Quantum Max Cut on a graph with 7 vertices and 19 edges

On 7 qubits, hᵢⱼ = (1 − SWAPᵢⱼ)/2 projects on a singlet. Bound the top eigenvalue λ of Σ hᵢⱼ over the 19 edges 1–2, 1–4, 1–5, 1–7, 2–3, 2–4, 2–5, 2–6, 2–7, 3–4, 3–5, 3–6, 3–7, 4–5, 4–6, 4–7, 5–6, 5–7, 6–7.

Bounds are rounded outwards (lower ones down, upper ones up). Percentages come from the printed bounds, and the share of λ that the matching achieves is rounded down.

Any state's score bounds λ from below. A maximum cut, {1,3,6,7} | {2,4,5}, misses 1–7, 2–4, 2–5, 3–6, 3–7, 4–5, 6–7, and scores 12/2 as a product state. Singlets on the matching 1–7, 2–6, 3–4 leave 1/4 on the other edges, and score 3 + 16/4 = 7.

From above, a star of d edges has Σh ≤ (d+1)/2, so the positive parts of 2⟨h⟩ − 1 form a fractional matching. Its dual, yᵢ + yⱼ ≥ 1 with y = 1/2 on every vertex, gives λ ≤ (19 + 3.5)/2 = 11.25.

Squares of Hermitian operators are nonnegative, and expand by h² = h and {hᵢⱼ, hᵢₖ} = (hᵢⱼ + hᵢₖ − hⱼₖ)/2. Images are under the 48 symmetries generated by (5 7), (4 5), (3 6) and (2 4).
  (7 − 3(h₁₂ + h₁₄ + h₁₅ + h₁₇))² = 49 − 19.5(h₁₂ + h₁₄ + h₁₅ + h₁₇) − 4.5(h₂₄ + h₂₅ + h₂₇ + h₄₅ + h₄₇ + h₅₇), weight 18
  (9 − 4(h₁₂ + h₂₃ + h₂₄ + h₂₅ + h₂₆ + h₂₇))² ≤ 81 − 16(h₁₂ + h₂₃ + h₂₄ + h₂₅ + h₂₆ + h₂₇) − 8(h₁₄ + h₁₅ + h₁₇ + h₃₄ + h₃₅ + h₃₆ + h₃₇ + h₄₅ + h₄₆ + h₄₇ + h₅₆ + h₅₇ + h₆₇) (non-edges dropped), weight 12, 4 images
  (9 − 4(h₂₃ + h₃₄ + h₃₅ + h₃₇) − 5h₃₆)² = 81 − 22(h₂₃ + h₃₄ + h₃₅ + h₃₇) − 25h₃₆ − 8(h₂₄ + h₂₅ + h₂₇ + h₄₅ + h₄₇ + h₅₇) − 10(h₂₆ + h₄₆ + h₅₆ + h₆₇), weight 11, 2 images
The weighted sum is ≥ 0, with constant 18×49 + 4×12×81 + 2×11×81 = 6552. Dropping non-edges, each coefficient of −h should reach 832:
  1–2, 1–4, 1–5, 1–7: 18×19.5 + 12×16 + 3×12×8 = 831, short by 1 each
  8 edges like 2–3: 12×16 + 3×12×8 + 11×22 + 11×10 = 832
  2–4, 2–5, 2–7, 4–5, 4–7, 5–7: 18×4.5 + 2×12×16 + 2×12×8 + 2×11×8 = 833
  3–6: 4×12×8 + 2×11×25 = 934
Since h ≤ 1, λ ≤ (6552 + 4)/832 < 7.8799.

Diagonalization certifies 7.49999 ≤ λ ≤ 7.50001. Measured from the lower end, the stars are 50% off and these squares 5.1%. At level k of a hierarchy, a semidefinite program finds the best sum of squares of degree-k polynomials in Paulis or swaps:
  Pauli level 1 (5 moments): λ ≤ 8.8751, 18% off
  swap level 1 (14 moments): λ ≤ 7.8315, 4.4% off
  Pauli level 2 (14 moments): λ ≤ 7.8250, 4.3% off
  swap level 2 (21 moments): λ ≤ 7.50001, <0.001% off

Uncertified ⟨h⟩ at swap level 1 (in brackets, one of several top eigenstates, symmetrized), for one edge of each symmetry class: 0.55 (0.46) on 1–2, 0.55 (0.46) on 2–3, 0.20 (0.33) on 2–4, 0.05 (0.00) on 3–6. The relaxation puts 7.859 on the 21 pairs within {1…7}, where a total spin ≥ 1/2 allows (7 − 1)(7 + 3)/8 = 7.5. That constraint alone gives 7.50001, closing over 99% of the gap.

Total spin 7/2 scores 0. For each lower total spin S, the top eigenvalue, and its bound from swap level 1 with ⟨hS²⟩ = S(S+1)⟨h⟩ imposed:
  S = 5/2, irrep [6,1], dimension 7 − 1 = 6: 3.5; bound 3.501
  S = 3/2, irrep [5,2], dimension 21 − 7 = 14: 6; bound 6.001
  S = 1/2, irrep [4,3], dimension 35 − 21 = 14: 7.5; bound 7.501
Only S = 1/2 has a bound reaching λ.

By the printed squares alone, the matching achieves 7/7.8799 ≥ 88.8% of λ.